Cutting o-terphenyl into fragments: lower bounds in the Hubbard model

The molecule is C₁₈H₁₄, with the SMILES c1ccc(-c2ccccc2-c2ccccc2)cc1. Its 18 carbons, numbered in that order, have one π orbital each, and the 20 bonds are 1–2–…–16, 17–18, 1–18, 4–17, 5–10 and 11–16. The Hamiltonian is H = −t Σ hᵢⱼ + U Σ nᵢ↑nᵢ↓, where hᵢⱼ = Σσ (c†ᵢσ cⱼσ + h.c.) hops along a bond. Here t = 1 and U = 4, so energies are in units of t.

We bound E₀, the lowest energy of this finite lattice model with 18 π electrons, using interacting pieces of at most six atoms.

Bounds are rounded outwards (lower ones down, upper ones up), unless marked “about”. Gaps and percentages come from the printed numbers.

From above, the best determinant found, which breaks spin symmetry with |n↑ − n↓| up to 0.77, gives −9.287 and a matrix-product state of bond dimension 200 gives E₀ ≤ −11.575, with a hopping energy of −19.9. For a lower bound, put xᵢ = nᵢ − 1 and qᵢ = xᵢ²/2. Since Σxᵢ = 0, the on-site terms equal 4Σqᵢ. If H is cut into pieces, E₀ is at least the sum of their lowest eigenvalues, each taken over all electron numbers N and spins S (Anderson's bound).

Start with the bonds. Each term is shared equally among those of the 20 pieces that contain it. Like pieces share a row.

piece | how many | N, S | energy ≥
−h₁₂ + 2(q₁ + q₂) | 11 | 2, 0 | −1.2361
−h₃₄ + 2q₃ + (4/3)q₄ | 6 | 2, 0 | −1.3334
−h₄₅ + (4/3)(q₄ + q₅) | 3 | 2, 0 | −1.4416

So E₀ ≥ −11×1.2361 − 6×1.3334 − 3×1.4416 = −25.9223. The pieces' ground states disagree: ⟨q₄⟩ is 0.154 in {3, 4} but 0.171 in {4, 5} (the symmetry-averaged trial state has 0.129). Moving a little of a term to the piece where it contributes the higher energy raises the sum.

The next table tunes the shares, then adds a free-electron piece that spans the whole graph (its minimum is −Σ|one-electron levels|), and then lets overlapping pieces trade terms Sᵢ·Sⱼ, xᵢxⱼ and longer hops that cancel in the sum. A linking piece is a bond that those rings miss, with its neighbours if that makes at most six.

pieces | how many | atoms in each | equal | tuned | free piece | trades | gap/hopping energy | seconds
bonds | 20 | 2 | −25.93 | −25.87 | −20.39 | −20.39 | 44% | 1.4
stars (an atom and its neighbours) | 18 | 3–4 | −15.81 | −13.97 | −13.97 | −13.85 | 11% | 2.8
connected triples | 26 | 3 | −16.92 | −15.39 | −15.17 | −15.16 | 18% | 2.1
hexagons with linking pieces | 5 | 6 | −13.50 | −12.46 | −12.46 | −12.31 | 3.7% | 11
connected sets of four | 39 | 4 | −16.86 | −13.42 | −13.42 | −12.98 | 7.1% | 8.7
bonds with all their neighbours | 20 | 4–6 | −15.51 | −13.21 | −13.21 | −12.77 | 6.0% | 16

For the hexagons with linking pieces, the three steps remove 54%, 0% and 8% of the equal shares' gap. Without the free piece, the tuned bonds do worse than simply dropping U, which gives about −24.78.

Here is a whole certificate on the hexagons with linking pieces, with the shares from the column “trades” rounded. One piece is left with no terms. Copies are images under the symmetries of H. A piece's slack is its mean in the symmetry-averaged trial state less its bound.

piece | copies | N, S | energy ≥ | slack
−(h₁₂ + h₁,₁₈ + h₂₃ + h₁₇,₁₈) − 0.5(h₃₄ + h₄,₁₇) + 4(q₁ + q₂ + q₁₈) + 3.5(q₃ + q₁₇) + 0.3q₄ − 0.3(x₃x₄ + x₄x₁₇) + 0.1x₃x₁₇ − 0.4(S₃·S₄ + S₄·S₁₇) − 0.5S₃·S₁₇ | 2 | 6, 0 | −2.927 | 0.078
−0.5(h₃₄ + h₄,₁₇ + h₅₆ + h₅,₁₀) − h₄₅ + 0.5(q₃ + q₁₇) + 3.7q₄ + 3.8q₅ + 0.3q₆ + 0.1q₁₀ + 0.3(x₃x₄ + x₄x₁₇) − 0.1x₃x₁₇ + 0.2x₅x₆ + 0.1x₅x₁₀ − 0.2x₆x₁₀ + 0.4(S₃·S₄ + S₄·S₁₇) + 0.5S₃·S₁₇ + 0.2S₅·S₆ + 0.1(S₅·S₁₀ + S₆·S₁₀) | 2 | 6, 0 | −2.085 | 0.263
−0.5(h₅₆ + h₉,₁₀) − (h₆₇ + h₇₈ + h₈₉) + 0.1(q₅ + q₁₀) + 3.7(q₆ + q₉) + 4(q₇ + q₈) − 0.2(x₅x₆ + x₅x₁₀ + x₉x₁₀) + 0.2(x₅x₉ + x₆x₁₀) − 0.2(S₅·S₆ + S₅·S₁₀ + S₉·S₁₀) − 0.1(S₅·S₉ + S₆·S₁₀) | 1 | 4, 0 or 8, 0 | −2.332 | 0.097

So E₀ ≥ −2×2.927 − 2×2.085 − 2.332 = −12.356. The slacks of all copies add up to 0.779, which is this certificate's gap up to rounding, and 68% of that lies in the piece on {3, 4, 5, 6, 10, 17} and its image. The best entry in the table of all the cuts gives −12.31 ≤ E₀ ≤ −11.575.